O(6) quantum rotors on the plaquette square lattice

Each site of the infinite plaquette square lattice (disjoint 2×2 plaquettes, joined by link bonds) has a unit vector n with 6 components, whose squared angular momentum L² has levels l(l + 4). A site has 2 plaquette bonds and 2 link bonds.
H = ½ Σ L_i² − 20 Σ_plaquette n_i·n_j − 5 Σ_link n_i·n_j.
Bound the ground-state energy per site, e.

Bounds are rounded outwards (lower ones down, upper ones up). Gaps come from the printed bounds.

Write the coupling as −25n·γn, where the matrix γ has 0.4 on plaquette bonds and 0.1 on link bonds. Then −1 ≤ γ ≤ 1, and dropping L² gives e ≥ −25. Next give each bond the share |γ_ij| of its ends' kinetic energy. Its ground state is rotation invariant, and there it is |γ_ij| times the pendulum L² − 50 cos θ, with cos θ = n_i·n_j, which is tridiagonal on the zonal harmonics C_l, since cos θ C_l = ((l + 4)C_(l+1) + l C_(l−1))/(2l + 4). Its off-diagonal entries are negative, so putting any positive numbers in place of the C_l bounds it by the least ratio of a row's value to its C_l. Successive ratios C_l/C_(l−1) = 0.58, 0.472, 0.388, 0.323, 0.281, 0.325, 1, 1, … give at least −29.05. The shares add up to ½ per site, so e ≥ −14.525.

Completing a square gives L_i² ≥ div F_i − F_i² for any tangent field F_i. For a matrix B = b(γ), let F_i be the part of (Bn)_i tangent to the sphere, and s = n_i·(Bn)_i. Then L_i² ≥ 5(B_ii − s) + s² − (Bn)_i², and s² − 5s ≥ −25/4. What is left of H is a quadratic form in unit vectors, which its extreme eigenvalue bounds, so
e ≥ (5/2) tr b − 25/8 − ½ max(b² + 50γ),
with the trace taken per site and the maximum over −1 ≤ γ ≤ 1. Closed walks, with steps u = 0.4 and v = 0.1, give tr γ² = 2u² + 2v² = 0.34, tr γ⁴ = 8u⁴ + 20u²v² + 8v⁴ = 0.2376 and tr γ⁶ = 32u⁶ + 168u⁴v² + 168u²v⁴ + 32v⁶ = 0.1768, while tr γ = tr γ³ = tr γ⁵ = 0.
b = 5.76 − 4.34γ has tr b = 5.76 and b² + 50γ = 33.1776 + 0.0032γ + 18.8356γ² ≤ 52.017, so e ≥ −14.734.
b = 6.98 − 4.3γ − 1.87γ² has tr b = 6.3442 and b² + 50γ = 48.7204 − 10.028γ − 7.6152γ² + 16.082γ³ + 3.4969γ⁴ ≤ 50.665, so e ≥ −12.597.
b = 7.09 − 3.52γ − 1.8γ² − 1.2γ³ has tr b = 6.478 and b² + 50γ = 50.2681 + 0.0864γ − 13.1336γ² − 4.344γ³ + 11.688γ⁴ + 4.32γ⁵ + 1.44γ⁶ ≤ 50.325, so e ≥ −12.093.
The spherical model's b = √(50 − 50γ) has tr b ≥ 6.6395 by Gauss quadrature, so e ≥ −11.527, which is the spin-wave energy less 25/8.

From above, independent rotors with |ψ|² = exp(κ cos θ) have ⟨cos θ⟩ = m(κ) = I₃(κ)/I₂(κ) and energy (5/8)κm − 25m². At κ = 12, m = 0.8058 and e ≤ −10.189. If |ψ|² is the distribution of the directions of correlated Gaussian vectors, the bound is only −9.713.

The table collects the lower bounds, by the degree of b. Gaps to −10.189 are relative to the best trial state's |e|, 10.189.
method | e ≥ | gap | seconds
single bonds | −14.525 | 43% | –
degree 1 | −14.734 | 45% | 0.005
degree 2 | −12.597 | 24% | 0.008
degree 3 | −12.093 | 19% | 0.01
degree 5 | −11.808 | 16% | 0.02
degree 8 | −11.589 | 14% | 0.1
square root | −11.527 | 13% | 0.1
So −11.527 ≤ e ≤ −10.189. Second-order perturbation theory gives −(400 + 25)/30 ≈ −14.167, below the proved floor. Spin waves give −25 + 5/2 × 6.640 ≈ −8.40, above a trial state.

With N components, the coupling scaled as N(N − 1), and the better lower bound's gap relative to the size of the upper bound:
N | factor | e ≥ (bonds) | e ≥ (square root) | e ≤ | state | gap
2 | 1/15 | −1.056 | −0.935 | −0.813 | product | 15%
3 | 0.2 | −3.03 | −2.54 | −2.22 | product | 14%
5 | 2/3 | −9.76 | −7.83 | −6.91 | product | 13%
9 | 2.4 | −34.39 | −26.86 | −24.02 | Gaussian | 12%
16 | 8 | −113.46 | −87.28 | −82.06 | Gaussian | 6.4%
32 | 496/15 | −465.51 | −355.01 | −344.32 | Gaussian | 3.1%